¹²⁰Sn in the d5/2–g7/2–s1/2–d3/2–h11/2 shell model with a surface delta force

¹²⁰Sn is modelled as 20 neutrons outside an inert ¹⁰⁰Sn core, in the finite basis of the orbits 1d5/2, 0g7/2, 2s1/2, 1d3/2 and 0h11/2 at ε = 0, 0.2, 2.4, 2.6 and 3 MeV. They interact only through the surface delta force −4πA δ(Ω₁₂), with all radial integrals set to 1 and A = 0.25 MeV. Bound the ground-state energy E, the lowest of 1.2×10⁷ levels.

After allowing for any numerical error, bounds are rounded outwards (lower ones down, upper ones up). Gaps come from the printed numbers.

Some diagonal elements of the interaction V, in MeV:
s1/2–s1/2, J = 0: −0.25
s1/2–d3/2, J = 1, 2: 0, −0.20
s1/2–h11/2, J = 5, 6: −0.27, 0
d3/2–d3/2, J = 0, 2: −0.50, −0.10
d3/2–h11/2, J = 4…7: 0, −0.10, 0, −0.32
h11/2–h11/2, J = 0, 2, 4, 6, 8, 10: −1.50, −0.37, −0.20, −0.12, −0.08, −0.05
Between J = 0 pairs in d5/2, g7/2, s1/2, d3/2, h11/2, V ≈ [−0.75, −0.87, −0.43, −0.61, −1.06; −0.87, −1.00, −0.50, −0.71, −1.22; −0.43, −0.50, −0.25, −0.35, −0.61; −0.61, −0.71, −0.35, −0.50, −0.87; −1.06, −1.22, −0.61, −0.87, −1.50].

Average over all determinants of (d5/2)⁶ (g7/2)⁸ (s1/2)² (d3/2)⁴. Pair counts times means of the unrounded V are 15·(−0.150000) for d5/2–d5/2, 48·(−0.125000) for d5/2–g7/2, 12·(−0.125000) for d5/2–s1/2, 24·(−0.125000) for d5/2–d3/2, 28·(−0.142857) for g7/2–g7/2, 16·(−0.125000) for g7/2–s1/2, 32·(−0.125000) for g7/2–d3/2, 1·(−0.250000) for s1/2–s1/2, 8·(−0.125000) for s1/2–d3/2 and 6·(−0.166667) for d3/2–d3/2. With Σε = 16.8, this centroid gives E ≤ −8.19.

H is the sum over 190 pairs of V + (ε₁ + ε₂)/19, whose lowest eigenvalues are at least −3.832 (J = 0⁺), −1.879 (J = 2⁺), −1.055 (J = 4⁺), −0.541 (J = 3⁻), −0.499 (J = 5⁻) and −0.472 (J = 6⁺). So E ≥ 190·(−3.832) ≥ −728.08. By Yang's bound one pair state holds at most 20·14/(2·32) = 35/8 pairs, so filling the multiplets gives E ≥ (35/8)·(−3.832) + (175/8)·(−1.879) + (315/8)·(−1.055) + (245/8)·(−0.541) + (385/8)·(−0.499) + (365/8)·(−0.472) ≥ −161.53.

Minimizing ⟨H⟩ over two-body density matrices that obey necessary conditions gives a lower bound. Coupled to good angular momentum, the matrix has 160 entries. D, Q and G require ⟨O†O⟩ ≥ 0 for O = aa, a†a† and a†a, and T1 and T2 require ⟨O†O + OO†⟩ ≥ 0 for a†a†a† and a†a†a, in blocks labelled by the rank and parity of O. Where a row's optimum clearly violates a block not yet imposed, one is named.
conditions | blocks, largest size | E ≥ | gap | violated eigenvalue | time
D | 17, 9 | −727.99 | 13180% | G(1⁺): −12 | 60 ms
DQ | 34, 9 | −248.01 | 4325% | G(1⁺): −4.2 | 0.2 s
DG | 37, 14 | −15.00 | 26% | Q(0⁺): −0.55 | 0.3 s
DQG | 54, 14 | −14.14 | 9.8% | T2(7/2⁻): −0.093 | 0.4 s
+T1 | 81, 37 | −14.13 | 9.6% | T2(5/2⁺): −0.072 | 2 s
+T2 | 112, 118 | −13.74 | 2.4% | – | 25 s
From above, Hartree–Fock (0.3 s) gives −8.20 and seniority 0 (91 states, 0.5 s) gives −13.61. So −13.74 ≤ E ≤ −13.61 MeV, with the lower bound from the +T2 row, whose own certificate isn't printed. Gaps to that upper bound are shares of 5.42 MeV, the trial state's gain below the centroid, and include that state's own error.

In the trial state, the DQG certificate's squares make up its gap of 0.53 MeV (Q 60%, G 37%, D 3%). Of its 20 G blocks, these matter most. Listed, from unrounded values, are the lowest eigenvalue at the DQ optimum, the MeV lost if the block is dropped, its squares' value in the trial state, and the main transitions in its leading square.
block | eigenvalue | loss | value | transitions
(1⁺) | −4.21 | 3.5 | 0.004 | 29% h11/2→h11/2, 26% d5/2→d5/2, 17% g7/2→d5/2
(3⁺) | −4.21 | 1.7 | 0.01 | 19% s1/2→g7/2, 13% h11/2→h11/2, 12% g7/2→d5/2
(6⁻) | −4.13 | 0.24 | 0.02 | 43% h11/2→d5/2, 22% h11/2→s1/2, 11% s1/2→h11/2
(2⁻) | −3.70 | 0.24 | 0.02 | 90% h11/2→g7/2, 10% g7/2→h11/2
(3⁻) | −3.70 | 0.21 | 0.05 | 65% h11/2→d5/2, 25% h11/2→g7/2, 7% d5/2→h11/2
(4⁻) | −4.13 | 0.20 | 0.02 | 36% h11/2→d3/2, 21% d3/2→h11/2, 20% h11/2→d5/2
(5⁺) | −4.21 | 0.14 | 0.002 | 28% h11/2→h11/2, 25% d3/2→g7/2, 17% g7/2→g7/2
(5⁻) | −4.13 | 0.11 | 0.02 | 35% h11/2→g7/2, 17% h11/2→s1/2, 15% h11/2→d3/2

The orbits' occupations (uncertified), and the number of pairs in the fullest J = 0 state, with I the total spin:
optimum | d5/2 | g7/2 | s1/2 | d3/2 | h11/2 | pairs | ⟨I²⟩
DQ | 4.07 | 5.39 | 1.21 | 2.38 | 6.95 | 66.24 | −2451.2
DQG | 5.57 | 7.37 | 1.25 | 2.20 | 3.61 | 3.00 | 0.1
+T1 | 5.57 | 7.37 | 1.25 | 2.18 | 3.63 | 3.01 | 0.03
+T2 | 5.58 | 7.38 | 1.14 | 1.98 | 3.91 | 3.08 | 0.7
Hartree–Fock | 5.99 | 7.97 | 1.57 | 2.47 | 2.00 | 1.00 | 15.3
seniority 0 | 5.56 | 7.35 | 1.10 | 1.90 | 4.09 | 3.18 | 0

With ⟨H⟩ ≤ −13.61 added, the last rung proves that the lowest state has, on average, 5.29 to 5.81 nucleons in d5/2, 7.01 to 7.67 in g7/2, 0.71 to 1.54 in s1/2, 1.40 to 2.55 in d3/2 and 3.16 to 4.65 in h11/2. So d3/2 holds at least 1.45 fewer than the 4 of simple filling.